Is there a complete gap above band 4 of a face-centred cubic lattice with space group F4̄3m?

An atom in the infinite continuum has H = −∇² + V with

V = −8 cos x cos y cos z + 3 sin 2x sin 2y sin 2z.

Lengths are in units of a/2π and energies of (2πħ/a)²/2m, for a cube of side a. Reciprocal vectors G = (h, j, l) have integer entries that are all even or all odd, and |G|² = h² + j² + l². Bound Δ = min E₅(k) − max E₄(k), over the whole Brillouin zone of the primitive cell.

Bounds are rounded outwards (lower ones down, upper ones up), and squared distances are rounded up. Percentages and bounds on Δ come from the printed numbers, unless marked “before rounding” or “by slope”.

Term by term V ≥ −(8×1 + 3×1) = −11, and subdividing the cell proves V ≥ v = −8.01. Treated as separate oscillators (uncertified), the wells give Δ ≈ 2.9.

well at (in units of π) | per primitive cell | V | curvatures κ | quanta √(2κ) | lowest level
(0, 0, 0) | 1 | −8.00 | 8.00, 8.00, 8.00 | 4.00, 4.00, 4.00 | −2.00
(0.32, 0.32, 0.68) | 4 | −1.00 | 6.62, 6.62, 10.6 | 3.64, 3.64, 4.60 | 4.94

Symmetry and time reversal leave 1/48 of the zone, a polyhedron with corners Γ = (0, 0, 0), L = (1/2, 1/2, 1/2), X = (1, 0, 0), U = (1, 1/4, 1/4), K = (3/4, 3/4, 0) and W = (1, 1/2, 0), where |k|² ≤ 5/4. Plane waves up to a cutoff give upper bounds. On the rest H(k) ≥ d(G) = (|G| − |k|max)² − 8.01. If every d exceeds 2.1, subtracting Σ V|G⟩⟨G|V/(d − 2.1) over them (Schur) gives a lower matrix, whose levels below 2.1 are lower bounds at every k. Where a coarse search puts the edges, the two matrices give:

G² up to | waves | least d | E₄ at Γ | E₅ at Γ
8 | 27 | (√11 − 1.12)² − 8.01 ≈ −3.2 | ≤ 0.917, no lower bound | ≤ 1.657, no lower bound
16 | 65 | (√19 − 1.12)² − 8.01 ≈ 2.5 | [−4.276, 0.494] | [−3.072, 1.266]
27 | 169 | (√32 − 1.12)² − 8.01 ≈ 12.6 | [0.4269, 0.4332] | [1.2318, 1.2351]
40 | 283 | (√43 − 1.12)² − 8.01 ≈ 21.6 | [0.43027, 0.43103] | [1.23331, 1.23405]

With 283 waves, the symmetry points and corners show that Δ ≤ 1.235 − 0.43 = 0.805:

k | levels for V = 0 | lower bands, roughly | E₄ | E₅
Γ | 0, 3 (×8) | −2.76, 0.43, 0.43 | [0.430, 0.432] | [1.233, 1.235]
L | 3/4 (×2), 11/4 (×6) | −2.70, −0.14, 0.36 | [0.354, 0.356] | [1.482, 1.484]
X | 1 (×2), 2 (×4) | −2.68, −0.16, 0.24 | [0.243, 0.245] | [1.637, 1.638]
W | 5/4 (×4), 13/4 (×4) | −2.68, −0.09, 0.11 | [0.234, 0.236] | [2.007, 2.009]
U | 9/8 (×3), 17/8 (×2) | −2.68, −0.10, 0.13 | [0.277, 0.279] | [1.822, 1.823]

In between, use that H(k) − |k|² is affine in k. Cut the domain into eight cells and freeze the four lowest states of each centre. Their top Ritz value is at least E₄ and convex in k, so the corners prove E₄ ≤ 0.957:

corners (worst 6 cells) | top Ritz value there
Γ, L, U, (1/2, 1/4, 0) | 0.957, 0.615, 0.497, 0.405
Γ, X, (1/2, 1/8, 1/8), (1/2, 1/4, 0) | 0.912, 0.475, 0.350, 0.416
Γ, L, (3/8, 3/8, 0), (1/2, 1/4, 0) | 0.830, 0.621, 0.429, 0.442
(1/2, 1/4, 0), L, K, W | 0.488, 0.715, 0.409, 0.374
(1/2, 1/4, 0), L, U, W | 0.481, 0.705, 0.395, 0.377
(3/8, 3/8, 0), L, K, (1/2, 1/4, 0) | 0.443, 0.657, 0.435, 0.474

For E₅, cut the domain afresh, and in each cell add to the lower matrix a large multiple of the projector on the centre's four lowest states. That has rank four, so the least eigenvalue μ is still at most E₅. For any point c, μ − |k − c|² is concave in k, so its least value at the corners bounds the whole cell. With rounded entries this gives E₅ ≥ 0.944:

corners (worst 6 cells) | μ there | c | squared distance to c | least difference
Γ, L, K, (1/2, 1/4, 0) | 0.995, 1.366, 1.782, 1.717 | (0.13, 0.13, 0.13) | 0.051, 0.411, 0.786, 0.169 | 0.944
Γ, X, (1/2, 1/8, 1/8), (1/2, 1/4, 0) | 1.007, 1.613, 1.721, 1.726 | (0.2, 0, 0) | 0.040, 0.640, 0.122, 0.153 | 0.967
Γ, L, (1/2, 1/8, 1/8), (1/2, 1/4, 0) | 1.035, 1.395, 1.701, 1.723 | (0.13, 0.13, 0.13) | 0.051, 0.411, 0.137, 0.169 | 0.984
(1/2, 1/4, 0), L, K, W | 1.723, 1.268, 1.773, 1.949 | L | 0.313, 0, 0.375, 0.500 | 1.268
(1/2, 1/4, 0), L, U, W | 1.731, 1.269, 1.775, 1.952 | L | 0.313, 0, 0.375, 0.500 | 1.269
(1/2, 1/8, 1/8), L, U, (1/2, 1/4, 0) | 1.715, 1.326, 1.807, 1.726 | L | 0.282, 0, 0.375, 0.313 | 1.326

Conversely, E₄ ≥ 0.43027 at Γ and E₅ ≤ 1.23405 there too, so Δ ≤ 0.80378. The slack is the distance to that, as a share of its size. Now bisect the worst cell repeatedly, each half keeping its parent's bound if that is better. Here the corner values and distances aren't rounded. For comparison, the last column uses only that √(E + 8.01) has slope at most 1 in k, with at least as many cells.

cells | max E₄ ≤ | min E₅ ≥ | Δ ≥ | slack | time | Δ ≥, by slope
3 + 3 | 1.277 | 0.898 | −0.379 | 147% | 0.5 s | −7.827
8 + 8 | 0.957 | 0.947 | −0.010 | 101% | 1.7 s | −5.751
40 + 40 | 0.524 | 1.227 | 0.703 | 13% | 11 s | −2.337
200 + 200 | 0.4355 | 1.2333 | 0.7978 | 0.74% | 53 s | −0.695
800 + 200 | 0.4311 | 1.2333 | 0.8022 | 0.20% | 85 s | 0.086

So 0.8022 ≤ Δ ≤ 0.80378, and the gap is complete. Before rounding, the cutoff's uncertainty in the two levels behind the upper bound makes up nearly all of this interval. Discarding the cells whose bounds rule them out puts the minimum within 0.035 of Γ, up to symmetry. The oscillator estimate is about 3.6 times the gap.

The same proof at other depths gives:

V scaled by | max E₄ | min E₅ | Δ
0.25 | [2.700, 2.708] | [1.974, 1.975] | [−0.734, −0.725]
0.5 | [2.090, 2.093] | [1.897, 1.902] | [−0.196, −0.188]
0.75 | [1.319, 1.322] | [1.578, 1.579] | [0.256, 0.260]
1 | [0.43027, 0.4311] | [1.2333, 1.23405] | [0.8022, 0.80378]

The gap opens between 0.5 and 0.75 times this depth.